A quantum dot of six unit cubes in two layers

Layer 1:
· A ·
B C D
E · ·

Layer 2:
· F ·
· · ·
· · ·

Layers are stacked along z, with x to the right and y up the page. Bound the lowest eigenvalue λ of the continuum −∇² in the union of A to F, with ψ = 0 on its surface. How much does λ rise when one cube is removed?

Bounds, including those on each rise, are rounded outwards (lower ones down, upper ones up). Gaps and rises come from the printed bounds.

Enlarging the dot lowers λ, so the enclosing 3×3×2 box gives λ ≥ π²(1/9 + 1/9 + 1/4) ≥ 4.660. The ball of the same volume 6, with a radius just under 1.1273, lies lower too (Faber–Krahn), so λ ≥ π²/1.1273² ≥ 7.766. Along a wall-to-wall chord of length ℓ, the kinetic energy is at least π²/ℓ² per unit probability. Summed over the axis-parallel chords through a point, 1/ℓ² is 1/9 + 1/4 + 1 = 49/36 in B and C; 1/4 + 1/4 + 1 = 3/2 in A; 1/9 + 1 + 1 = 19/9 in D; 1/4 + 1 + 1 = 9/4 in E and F. So λ ≥ 49π²/36 ≥ 13.43.

A plane section, which costs at least its own lowest level (certified separately), can replace two of the chords. Each cube then pays for its section and for the chord normal to it.

normal | sections and their lower bounds | a cheapest cube | λ ≥
x | ACF 9.58; BE 12.33; D 19.73 | C: 9.58 + π²/9 | 10.67
y | BCD 10.96; AF 12.33; E 19.73 | B: 10.96 + π²/4 | 13.42
z | ABCDE 7.68; F 19.73 | A: 7.68 + π²/4 | 10.14

The inscribed 3×1×1 box BCD gives λ ≤ 19π²/9 ≤ 20.84. A better trial state mixes the normalized ground states of four boxes, each extended by zero: u₁ on BCD (3×1×1, level 20.84), u₂ on AC (1×2×1, level 22.21), u₃ on AF (1×1×2, level 22.21) and u₄ on BE (1×2×1, level 22.21). Where they overlap, (∫uᵢuⱼ, ∫∇uᵢ·∇uⱼ) is (0.429, 5.78) for u₁u₂; (0.214, 2.89) for u₁u₄; (0.360, 5.34) for u₂u₃. These are rounded to the safe side, and ψ = 10u₁ + 8u₂ + 3u₃ + 3u₄ has ∫ψ² ≥ 280.76 and ∫|∇ψ|² ≤ 5259.74, so λ ≤ 18.74.

Hersch's method gives each shared face its own number p, and adds p∫ψ² over that face to the energy on one side and −p∫ψ² on the other, which changes nothing in total. Each cube then separates into intervals with these Robin coefficients at their ends (∞ at walls), and λ is at least the lowest cube's level. The table gives each interval's two coefficients and its ground state, with rounded constants and coordinates measured within the cube, and adds up the exact levels, each rounded down.

cube | x ends: ground state | y | z | level ≥
A | (∞, ∞): sin(πx) | (−0.8, ∞): sin(0.759(1−y)) | (∞, 2): sin(2.29z) | 9.86 + 0.57 + 5.23 = 15.66
B | (∞, −0.8): sin(0.759x) | (2, ∞): sin(2.29(1−y)) | (∞, ∞): sin(πz) | 0.57 + 5.23 + 9.86 = 15.66
C | (0.8, 2): cos(1.45x − 0.50) | (∞, 0.8): sin(1.96y) | (∞, ∞): sin(πz) | 2.09 + 3.83 + 9.86 = 15.78
D | (−2, ∞): sinh(1.92(1−x)) | (∞, ∞): sin(πy) | (∞, ∞): sin(πz) | −3.67 + 9.86 + 9.86 = 16.05
E | (∞, ∞): sin(πx) | (∞, −2): sinh(1.92y) | (∞, ∞): sin(πz) | 9.86 − 3.67 + 9.86 = 16.05
F | (∞, ∞): sin(πx) | (∞, ∞): sin(πy) | (−2, ∞): sinh(1.92(1−z)) | 9.86 + 9.86 − 3.67 = 16.05

Hence λ ≥ 15.66, set by A and B, which beats the planes' 13.42. Subdividing tightens this. Each row below uses the optimal p on its grid for the lower bound, and Rayleigh–Ritz with piecewise triquadratic functions for the upper one. Graded parts grow as 1:3:5 from both ends.

parts per side | numbers p | functions | lower | upper | gap/upper | time
1 | 5 | 11 | 15.78 | 17.64 | 11% | 7 ms
2 equal | 92 | 207 | 16.24 | 17.39 | 6.6% | 20 ms
4 equal | 944 | 2303 | 16.71 | 17.24 | 3.1% | 0.1 s
4 graded | 944 | 2303 | 16.84 | 17.21 | 2.1% | 0.1 s
6 graded | 3420 | 8591 | 16.99 | 17.18 | 1.1% | 0.9 s

Removing a cube can only raise λ. The same method encloses the new level, here for five of the cubes, favouring the well-occupied ones, beside the (uncertified) probability that each held before. Rises are measured from [16.99, 17.18].

removed | probability | lower | upper | rise
A, which cuts off F | 23% | 19.11 | 19.31 | 11% to 14%
B, which cuts off E | 14% | 18.19 | 18.51 | 5.8% to 9.0%
C, which cuts off D and AF | 52% | 22.20 | 22.24 | 29% to 31%
D | 5.3% | 17.71 | 18.08 | 3.0% to 6.5%
E | 1.8% | 17.11 | 17.45 | at most 2.8%